Antiferromagnetic spin-1 bosons on the zigzag chain at filling 1

Each site of the infinite zigzag chain (short bonds join i to i + 1, and long bonds i to i + 2) holds any number of spin-1 bosons, with Cartesian components a, b, c, total number n and total spin S. A site has 2 short bonds and 2 long bonds.
H = −Σ_short K_ij − ¼ Σ_long K_ij + Σ u_i, with K_ij = a_i†a_j + b_i†b_j + c_i†c_j + h.c. and u = 6n(n − 1) + (3/2)(S² − 2n).
Bound e, the lowest energy per site at mean density ⟨n⟩ = 1.

Bounds and percentage ranges are rounded outwards (lower ends down, upper ends up). Gaps and other percentages come from the printed numbers.

Anderson's bound writes H as a sum of overlapping cluster Hamiltonians h, each at least its lowest level. Single bonds need no chemical potential here. Each h conserves N = Σ n, so small N can be diagonalized (levels at or near the minimum are rounded down, to certified floors). For the tail of large N, h is bounded by a sum of one-site floors, since ±K_ij ≤ n_i + n_j, and S² ≥ 0 gives u ≥ −9n + 6n².
A short bond has h = −K₁₂ + 0.4(u₁ + u₂). For N = 0…3 the lowest levels are 0, −1, −1.1324, 1. For whole n the floor is 2.4n² − 4.6n ≥ 3n − 5.6 on each end, so h ≥ 3N − 11.2, which is at least 0.8 from N = 4 on.
A long bond has 1/4 times the h of a short bond.
So e ≥ −1.1324 − 0.2831 ≥ −1.416.

Trial states bound e from above. The best Gutzwiller product of one-site states that was found has probabilities P(0), P(1), … ≈ 0.107, 0.787, 0.105, 0.001, <0.001, … with a condensate amplitude of 0.66. From its unrounded amplitudes, on-site energy 0.818 and hopping −1.075 give e ≤ −0.257. Products of clusters of 2 sites, holding 1/2 of the short bonds, give −0.351. A pair gas starts from n = 1 everywhere, each site in its lowest state, with energy 0. Exciting a bond to the normalized first-order correction to its two sites costs Δ = 90/11, with matrix element τ = 1.809 and 0.4523 on short and long bonds. Let ψ be the square root of a distribution that excites disjoint bonds with weight y² each, y = 0.19 and 0.047. As ψ ≥ 0 and no off-diagonal element of H is positive, other hops can be dropped, and a bond that is excited with probability w adds at most w(Δ − 2τ/y). The monomer–dimer recursion gives w ≥ 0.03236 and 0.001918. With 1 and 1 bonds per site that adds at most −0.372, so e ≤ −0.372. Matrix-product states of bond dimension 2, 4 and 8 give −0.404, −0.524 and −0.560.

In the table, a cluster's bonds first have equal weights within a class, each with its share of its ends. Then each u, n and bond gets its own weight. The chemical potential is optimized for every entry. Sectors up to the listed N are certified one by one, on symmetric states, which hold the lowest level by Perron–Frobenius. Gaps from the reweighted bounds to −0.560 are relative to T = 1.14, the size of the hopping energy in the matrix-product state.
clusters | sites | N ≤ | states in the largest sector | e ≥ (equal) | e ≥ (reweighted) | gap | seconds
bonds | 2, 2 | 11 | 2184 | −1.416 | −1.416 | 75% | 0.4
pairs of adjacent bonds of one class | 3, 3 | 7 | 3312 | −0.936 | −0.912 | 31% | 0.6
triangles | 3 | 7 | 3312 | −0.888 | −0.884 | 28% | 0.3
two triangles on one bond | 4 | 8 | 37854 | −0.809 | −0.778 | 19% | 3

Once averaged over the lattice's symmetries, a state has the same ⟨n⟩, ⟨u⟩ and ⟨K⟩ throughout each class, and reweighting exploits that. The optimum of the equally weighted two triangles on one bond has these uncertified averages:
part | averages | its best share of the class's u or K
α: 2 sites of degree 2 | ⟨n⟩ = 1.00, ⟨u⟩ = 0.65 | 0.21
β: 2 sites of degree 3 | ⟨n⟩ = 1.00, ⟨u⟩ = 0.79 | 0.79
2 short bonds α–β | ⟨K⟩ = 1.38 | 0.52
2 long bonds α–β | ⟨K⟩ = 1.00 | 1.00
1 short bond β–β | ⟨K⟩ = 1.13 | 0.48
After reweighting, ⟨u⟩ = 0.76 on sites, ⟨K⟩ = 1.26 on short bonds and ⟨K⟩ = 1.12 on long bonds. Leaving the weights of n, of u or of the bonds unoptimized gives −0.785, −0.798 or −0.803. With all weights free, also making equivalent sites agree on every P(n) up to n = 4 gives −0.774. At the reweighted optimum (−0.778) the 4-site cluster has N = 4, and P(n) ≈ 0.106, 0.789, 0.104, 0.001, <0.001, … on a site of degree 3, against 0.076, 0.848, 0.075, 0.001, <0.001, … in the matrix-product state. Thus −0.774 ≤ e ≤ −0.560, and the Gutzwiller bound is too high by 26% to 46% of T.

With the hopping scaled by s, using reweighted triangles:
s | e ≥ | Gutzwiller e ≤
1/4 | −0.054 | 0.000
1/2 | −0.227 | 0.000
3/4 | −0.513 | −0.045
5/4 | −1.316 | −0.565
3/2 | −1.789 | −0.933
2 | −2.814 | −1.784
As e is concave in s, the true hopping energy at s = 1 is at least (−2.814 + 0.56)/1 = −2.254 and at most (−0.56 + 0.054)/0.75 < −0.674.